Carrying a lower bound's operators from one geometry to the next: 8 electrons in 6 orbitals of NiSCl⁻

NiSCl⁻, linear at the metal. It lies along z. Bond lengths in Å: Ni–S 2.00. We keep 8 electrons in 6 localized RHF/def2-SVP orbitals, and freeze the other 54. Filled in the mean field: 1 = sp(S), 2 = σ(Ni–S), 3 = px(S), 4 = py(S). Empty: 5 = σ*(Ni–S), 6 = dxz(Ni).

Let a_p and b_p remove an up and a down electron from orbital p, and E_pq = a_p†a_q + b_p†b_q. Then H = Σ h_pq E_pq + ½ Σ (pq|rs) (E_pq E_rs − δ_qr E_ps) is defined by these rounded integrals, with h_pq = h_qp and (pq|rs) = (qp|rs) = (rs|pq). Any others are set to zero. That can drop small repulsion integrals. With that and the rounding, this H is only a model of the active space. Energies are in millihartree.
h11 = −3178, h22 = −3092, h33 = −2758, h44 = −2800, h55 = −1658, h66 = −1998, h12 = −301, h15 = 10, h25 = 475, h36 = 204
(11|11) = 554, (11|22) = 352, (11|33) = 398, (11|44) = 426, (11|55) = 236, (11|66) = 238, (22|22) = 516, (22|33) = 406, (22|44) = 398, (22|55) = 303, (22|66) = 374, (33|33) = 412, (33|44) = 377, (33|55) = 263, (33|66) = 330, (44|44) = 437, (44|55) = 252, (44|66) = 271, (55|55) = 267, (55|66) = 345, (66|66) = 848
(12|12) = 16, (13|13) = 58, (14|14) = 71, (15|15) = 17, (16|16) = 11, (23|23) = 53, (24|24) = 47, (25|25) = 48, (26|26) = 5, (34|34) = 21, (35|35) = 9, (36|36) = 67, (45|45) = 9, (46|46) = 3, (56|56) = 5
(11|15) = 37, (11|25) = −80, (11|36) = −67, (22|12) = 37, (22|15) = −26, (22|25) = −78, (33|12) = 27, (33|15) = −7, (33|25) = −62, (33|36) = −29, (44|12) = 28, (44|15) = −2, (44|25) = −71, (44|36) = −38, (55|12) = 10, (55|15) = −17, (55|25) = −10, (55|36) = 28, (66|12) = 4, (66|15) = −32, (66|25) = 22, (66|36) = 165
(12|15) = −13, (12|25) = −14, (12|36) = −7, (13|16) = −24, (13|23) = 30, (13|26) = −7, (13|35) = −5, (13|56) = 2, (14|24) = 32, (14|45) = −5, (15|36) = −11, (16|23) = −13, (16|26) = 2, (16|56) = −2, (23|26) = −3, (23|35) = −7, (23|56) = 7, (24|45) = −10, (25|36) = 30, (26|35) = 4, (34|46) = −7

E₀ is the lowest energy of this finite-basis H for 8 electrons with total spin 0. ⟨H⟩ is linear in the moments γ_pq = ⟨E_pq⟩ and Γ(pq|rs) = ⟨E_pq E_rs⟩ − δ_qr γ_ps, the spin-free one- and two-electron reduced density matrices (RDMs). As H is real, we can take the state to be real, with γ_pq = γ_qp and Γ(pq|rs) = Γ(rs|pq) = Γ(qp|sr). Minimizing ⟨H⟩ over all values of the moments that meet a chosen set of necessary conditions is a semidefinite program, and gives a lower bound (the variational 2-RDM method, or bootstrap).

Our operators are the excitations E_pq, the triplet excitations M_pq = √6 b_p†a_q, the singlet pairs S_pq = b_q a_p + b_p a_q, the triplet pairs T_pq = √6 a_q a_p, the hole pairs S† and T†, and c_p = √2 a_p and c†. The square roots only clear fractions. Averaging a state over all directions of its spin leaves γ and Γ unchanged, so we always do so, for trial states too. Then γ and Γ determine the averages of our operators' products. Normal ordering gives
⟨E_pq†E_rs⟩ = δ_pr γ_qs + Γ(qp|rs)
⟨M_pq†M_rs⟩ = 3δ_pr γ_qs − Γ(qp|rs) − 2Γ(qs|rp)

The N-representability conditions that we impose are:
- Sum rules, two for the number of electrons and one for the total spin: Σ γ_pp = 8, Σ_r Γ(pq|rr) = 7γ_pq and Σ_r Γ(pr|rq) = −2γ_pq.
- Box bounds: 0 ≤ γ_pp ≤ 2, 0 ≤ Γ(pp|qq) ≤ 4, and any other γ is within ±1 and Γ within ±2.
- ⟨A†A⟩ ≥ 0 for each single operator A above.
- The square O†O has ⟨O†O⟩ ≥ 0 for every real combination O of the operators in a chosen basis, so that their moment matrix ⟨A†B⟩ is positive semidefinite. It has a block for each type of operator, and the constant 1 counts as type E. Complete blocks give the P (S, T), Q (S†, T†) and G (E, M) conditions.

This H is small enough to diagonalize, so we do that first. To make a trial state, we take the main kets of the exact lowest state, and optimize and round their amplitudes. This trial state, which we don't normalize, gives an upper bound. In its kets, pq creates the singlet pair a_p†b_q† + a_q†b_p†, and pp creates a_p†b_p†.
ψ = 200|11 22 33 44⟩ − 22|11 22 44 66⟩ + 21|11 22 36 44⟩ − 9|11 25 36 44⟩ − 8|11 33 44 55⟩ + 5|15 22 36 44⟩ + 4|11 25 44 66⟩ − 2|11 22 44 55⟩ − 2|12 33 44 55⟩ − 2|15 22 44 66⟩ − 2|22 33 44 55⟩ + |11 23 44 56⟩ + |11 36 44 55⟩ + |12 36 44 55⟩
Its energy is U ≈ −12857.004, and its correlation energy, counted from its first ket, is 16.0. The orbitals hold 2.00, 1.99, 1.94, 2.00, 0.02 and 0.06 electrons, each rounded separately. By the gap we mean U minus the lower bound, and by a gain or loss a rise or fall of the lower bound. We also solve with complete blocks beforehand, and use that bound and E₀ to judge our progress and decide when to stop.

We start from 21 operators, and add 21 by a quick search that, after each solve, takes the candidate with the highest estimated gain per operator. That gives this basis:
Block E: 1, E11, E12, E15, E25, E33, E36, E44, E55, E63, E66
Block M: M11, M15, M21, M25, M33, M36, M44, M55, M63, M66
Block S: S33, S36, S66
Block S†: S11†, S12†, S15†, S22†, S25†, S33†, S36†, S44†, S55†, S66†
Block T: T36
Block T†: T12†, T25†, T36†
Block c: c3, c6
Block c†: c3†, c6†
The bound is then −12887.2.

At each step we look for single operators or small groups that would rule out the current minimizer, and shortlist them, mainly by cheap estimates that use ψ. We try each candidate by solving again, and keep the one that raises the bound most per operator. Those that we show or work through are picked afterwards: the winner, and a sample that favours large gains and violations. Choices are made before rounding, and ties or very near ties are broken arbitrarily. Gains, losses and computed bounds follow from the rounded gaps, so a very small gain or loss shows as zero. Moments, matrix entries, weights and other diagnostics are each rounded from unrounded values, so they can disagree in the last digits, or show as zero when small. Numbers are computed in floating point unless they are called proved. Proved bounds are rounded outwards, and the windows between them come from the printed numbers, as do percentages. By the minimizer we mean the optimal moments, taken near their analytic centre if they aren't unique.

In tables, O combines the new operators, and perhaps some already in the basis, so that its square has a negative average at the minimizer.

Steps 1 to 12, showing only what we keep:
step | gap | add | O | ⟨O†O⟩ | in ψ | gain
1 | 30.2 | T15† | T15† + T36† | −8.0 | <0.01 | 8.0
2 | 22.18 | E52 | E36 + 0.6 E25 + 0.2 E52 + 0.2 E63 − 0.1 E33 | −0.061 | 0.039 | 6.84
3 | 15.34 | S55 | S55 + S66 | −7.5 | 0.07 | 6.87
4 | 8.47 | M12 | M12 + 0.9 M36 | −0.72 | 0.069 | 2.74
5 | 5.73 | E51 | E36 + 0.4 E66 − 0.1 E11 − 0.1 E51 + 0.1 E52 + 0.1 E63 | −0.0095 | 0.011 | 1.64
6 | 4.09 | M52 | M25 + 0.7 M36 − 0.1 M52 − 0.1 M63 | −0.030 | 0.027 | 0.86
7 | 3.23 | S23†, S56† | S23† + 0.1 S56† | −0.018 | 0.0058 | 0.82
8 | 2.405 | S13† | S13† + 0.7 S23† | −0.012 | 0.0004 | 0.346
9 | 2.059 | S35† | S23† − 0.8 S13† − 0.5 S35† | −0.0058 | 0.0029 | 0.210
10 | 1.849 | E21 | E21 − 0.9 E36 − 0.6 E55 + 0.1 E11 − 0.1 E52 − 0.1 E63 | −0.018 | 0.020 | 0.158
11 | 1.691 | S15 | S15 − 0.9 S66 | −0.18 | 0.059 | 0.150
12 | 1.541 | E32, E35 | E35 + 0.3 E32 | −0.0064 | 0.0026 | 0.340

With 14 operators added, the gap is 1.201. We stop here, and accept this gap against the 0.393 that complete blocks would leave. We try removing each operator in turn, and drop T36, c3, c6, c3† and c6†, which add little. The gap is then 1.201.

The dual solution is a certificate: it writes ⟨H⟩ as the bound plus nonnegative terms, such as weighted squares. A term's slack is its value in ψ, so the slacks add up to the gap and show where the bound, or ψ, falls short. In a tight certificate, an operator's square can therefore have a large weight only if the operator nearly annihilates ψ. A certificate's split into squares isn't unique, so squares that we quote in different places can come from different splits.

The sum-of-squares certificate for the conditions that we chose, rounded to rational numbers and verified in exact arithmetic, proves E₀ ≥ −12858.206. These are some of its main squares:
weight | operator | slack
184 | E25 − 0.67 E11 − 0.54 E44 + 3.24 + … | 0.07
97 | S66 + 0.48 S36 + 0.06 S33 + … | 0.01
81 | E66 + 0.84 E33 + 0.57 E36 − 2.53 + … | 0.07
49 | E36 − 0.5 E11 − 0.45 E44 + 2.27 + … | 0.08
Since E25 puts an electron into the nearly full σ(Ni–S), it nearly annihilates ψ, and its square averages to only 0.022 there.
To see why S66 and S33 go together, note that S66|11 22 44 66⟩ = S33|11 22 33 44⟩. These kets have amplitudes −22 and 200 in ψ, so they cancel in S66 + 0.11 S33. Its square averages to 0.0039 in ψ, against 0.050 for S66 alone.
The sum E33 + E66 counts the electrons in px(S) and dxz(Ni) together, and that number fluctuates much less than its parts: its variance is 0.00038 in ψ, against 0.079 for E66 alone.

With the trial state, we have proved −12858.206 ≤ E₀ ≤ −12857.004, a window of 1.202, or 7.5% of ψ's correlation energy. Our earlier diagonalization gave E₀ ≈ −12857.249, so the lower bound is off by 0.957 and the upper by 0.245.

The next geometry: 8 electrons in 6 orbitals of NiSCl⁻ with its Ni–S bond stretched to 3.25 Å. The orbitals are now 1 = s(S), 2 = σ(Ni–S), 3 = px(S), 4 = py(S), 5 = σ*(Ni–S), 6 = dxz(Ni). We number each geometry's orbitals to match the last as well as we can, by their names, integrals and mean-field density, and carry each operator over by those numbers. H now has these integrals:
h11 = −3254, h22 = −1963, h33 = −2694, h44 = −2696, h55 = −2067, h66 = −1271, h12 = −108, h15 = 37, h25 = 646, h36 = 36
(11|11) = 514, (11|22) = 273, (11|33) = 462, (11|44) = 463, (11|55) = 341, (11|66) = 158, (22|22) = 293, (22|33) = 260, (22|44) = 260, (22|55) = 270, (22|66) = 306, (33|33) = 460, (33|44) = 409, (33|55) = 309, (33|66) = 160, (44|44) = 461, (44|55) = 309, (44|66) = 159, (55|55) = 295, (55|66) = 257, (66|66) = 957
(12|12) = 30, (13|13) = 100, (14|14) = 101, (15|15) = 62, (23|23) = 10, (24|24) = 10, (25|25) = 80, (26|26) = 5, (34|34) = 26, (35|35) = 16, (45|45) = 16, (56|56) = 3
(11|12) = −3, (11|15) = 14, (11|25) = −131, (11|36) = −9, (22|12) = 22, (22|15) = −28, (22|25) = −14, (22|36) = 2, (33|12) = 7, (33|15) = −2, (33|25) = −109, (33|36) = −9, (44|12) = 7, (44|15) = −2, (44|25) = −109, (44|36) = −7, (55|12) = 11, (55|15) = −12, (55|25) = −57, (55|36) = −2, (66|12) = 9, (66|15) = −26, (66|25) = 90, (66|36) = 18
(12|15) = −42, (12|25) = −4, (13|16) = −3, (13|23) = 6, (13|35) = −4, (14|24) = 6, (14|45) = −4, (15|25) = −3, (23|35) = −12, (24|45) = −12, (25|36) = 6, (26|56) = 4

As before, we first diagonalize H, solve with complete blocks, and make a trial state:
ψ = 100|11 22 33 44⟩ − 21|11 33 44 55⟩ + 5|11 22 36 44⟩ − 4|11 22 33 55⟩ − 4|11 22 44 55⟩ − 4|11 25 36 44⟩ − 4|22 33 44 55⟩ − 3|11 25 33 44⟩ − 3|12 33 44 55⟩ + 2|11 36 44 55⟩
Its energy is U ≈ −11553.776, and its correlation energy, counted from its first ket, is 22. The orbitals hold 2.00, 1.91, 1.99, 2.00, 0.10 and 0.01 electrons, each rounded separately.

With the same 51 operators, the bound is −11559.27 and the gap is 5.49. This is what removing some of them would lose, for the last H and for this one:
operator | loss before | loss now
E11 | 222.6 | 37.0
E51 | 1.013 | 0.33
E66 | 0.218 | 48.7
M52 | 0.271 | 2.49
S55 | 7.29 | 2.75
S15† | 21.33 | 20.79
S33† | 414 | 354

If a square averages to −v at the minimizer, forcing it up to zero should raise the bound by about kv²/2, where k is its stiffness. A new operator often gains more than that, since it allows other squares too. One extra solve gives the stiffness of every square: 1/k = gᵀ(∇²Φ)⁻¹g, where g is the gradient of that average with respect to the independent moments, and Φ = −μ Σ log det is the interior-point solver's barrier, summed over the blocks and scalar inequalities, at the central path's point with μ = gap/200.

Step 1. The gap is 5.49. We try 22 candidates, and show 8.
(a) The minimizer has Γ(26|56) = −0.37 (0.00 in ψ; coefficient 8 in ⟨H⟩, counting every term with this moment), γ55 = 0.21, γ66 = 0.14, Γ(22|66) = 0.23, Γ(26|62) = −0.13, Γ(55|66) = 0.06 and Γ(56|65) = −0.01. For O = M26 − 0.8 M65,
⟨O†O⟩ = [3γ66 − 2Γ(22|66) − Γ(26|62)] + 0.64[3γ55 − 2Γ(55|66) − Γ(56|65)] + 4.8Γ(26|56) = 0.09 + 0.33 − 1.78 = −1.36, against 0.20 in ψ.
Adding M26 and M65 would give the enlarged matrix the lowest eigenvalue −0.80, whose eigenvector's square has stiffness 6.1, which suggests a gain of 2.0. They gain 1.15, though neither helps alone.
(b) The minimizer has γ25 = −0.155 (−0.06 in ψ; coefficient 1292 in ⟨H⟩), Γ(35|53) = −0.192 (−0.10 in ψ; coefficient 16 in ⟨H⟩), γ22 = 1.807, γ55 = 0.209, Γ(23|32) = −1.710, Γ(23|35) = 0.114, Γ(23|65) = −0.063 and Γ(35|56) = −0.038. For O = E35 + 0.5 E32 + 0.3 E65,
⟨O†O⟩ = [γ55 + Γ(35|53)] + 0.25[γ22 + Γ(23|32)] + 0.09[γ55 + Γ(56|65)] + [γ25 + Γ(23|35)] + 0.6Γ(35|56) + 0.3Γ(23|65) = 0.017 + 0.024 + 0.018 − 0.041 − 0.023 − 0.019 = −0.024, against 0.013 in ψ.
Adding E65 would give eigenvalue −0.017 and stiffness 140, so we expect 0.02. It gains 0.05.
(c) For O = E26 + 0.8 E65,
⟨O†O⟩ = [γ66 + Γ(26|62)] + 0.64[γ55 + Γ(56|65)] + 1.6Γ(26|56) = 0.01 + 0.13 − 0.59 = −0.45, against 0.068 in ψ.
Adding E26 and E65 would give eigenvalue −0.28 and stiffness 52, so we expect 2.0. They gain 1.36, and separately they gain 0.13 and 0.05.
Gains from other candidates: E26 → 0.13; E56 → 0.00; M26 and M56 → 0.36; S25 → 1.78; S26† → 0.37.
We keep S25, which takes a singlet pair from σ(Ni–S) and σ*(Ni–S). Since S25 takes an electron from the nearly empty σ*(Ni–S), it nearly annihilates ψ, and its square averages to only 0.026 there. The new certificate has S25 in the square of S66 + 0.04 S36 + 0.019 S25 + …, with weight 115.

With 1 operator added, the gap is 3.71. We stop here, and accept this gap against the 2.014 that complete blocks would leave. We try removing each operator in turn, and drop 12 that add little. We keep these, with a gap of 3.88:
Block E: 1, E11, E12, E15, E25, E33, E36, E44, E51, E52, E55, E63, E66
Block M: M11, M12, M15, M21, M25, M33, M36, M44, M52, M66
Block S: S25, S36, S55, S66
Block S†: all but S14†, S16†, S24†, S26†, S34†, S45†, S46† and S56†

The sum-of-squares certificate for the conditions that we chose, rounded to rational numbers and verified in exact arithmetic, proves E₀ ≥ −11557.66. These are some of its main squares:
weight | operator | slack
248 | S11† + 0.11 S12† + 0.1 S44† + 0.1 S33† + … | 0.01
112 | E25 + 0.76 E66 − 0.59 E44 + 3.19 + … | 2.08
13 | M44 + 0.84 M25 + 0.36 M33 + 0.35 M66 + … | 0.21
3.1 | M25 − 0.82 M33 − 0.79 M66 + 0.21 M15 + … | 0.07
The sum M33 + M66 is √6 times the spin-lowering operator of px(S) and dxz(Ni) together, whose spins largely cancel: its square averages to 0 in ψ, against 0.034 for M33 alone.

With the trial state, we have proved −11557.66 ≤ E₀ ≤ −11553.77, a window of 3.89, or 18% of ψ's correlation energy. Our earlier diagonalization gave E₀ ≈ −11553.90, so the lower bound is off by 3.76 and the upper by 0.13.

Here is a summary, with the gap that each H has if we give it the final basis, or complete blocks:
Ni–S in Å | gap at first | added | dropped | kept | gap then | with the final basis | with complete blocks
2 | 30.2 | 14 | 5 | 51 | 1.201 | 61.1 | 0.393
3.25 | 5.49 | 1 | 12 | 40 | 3.88 | 3.88 | 2.014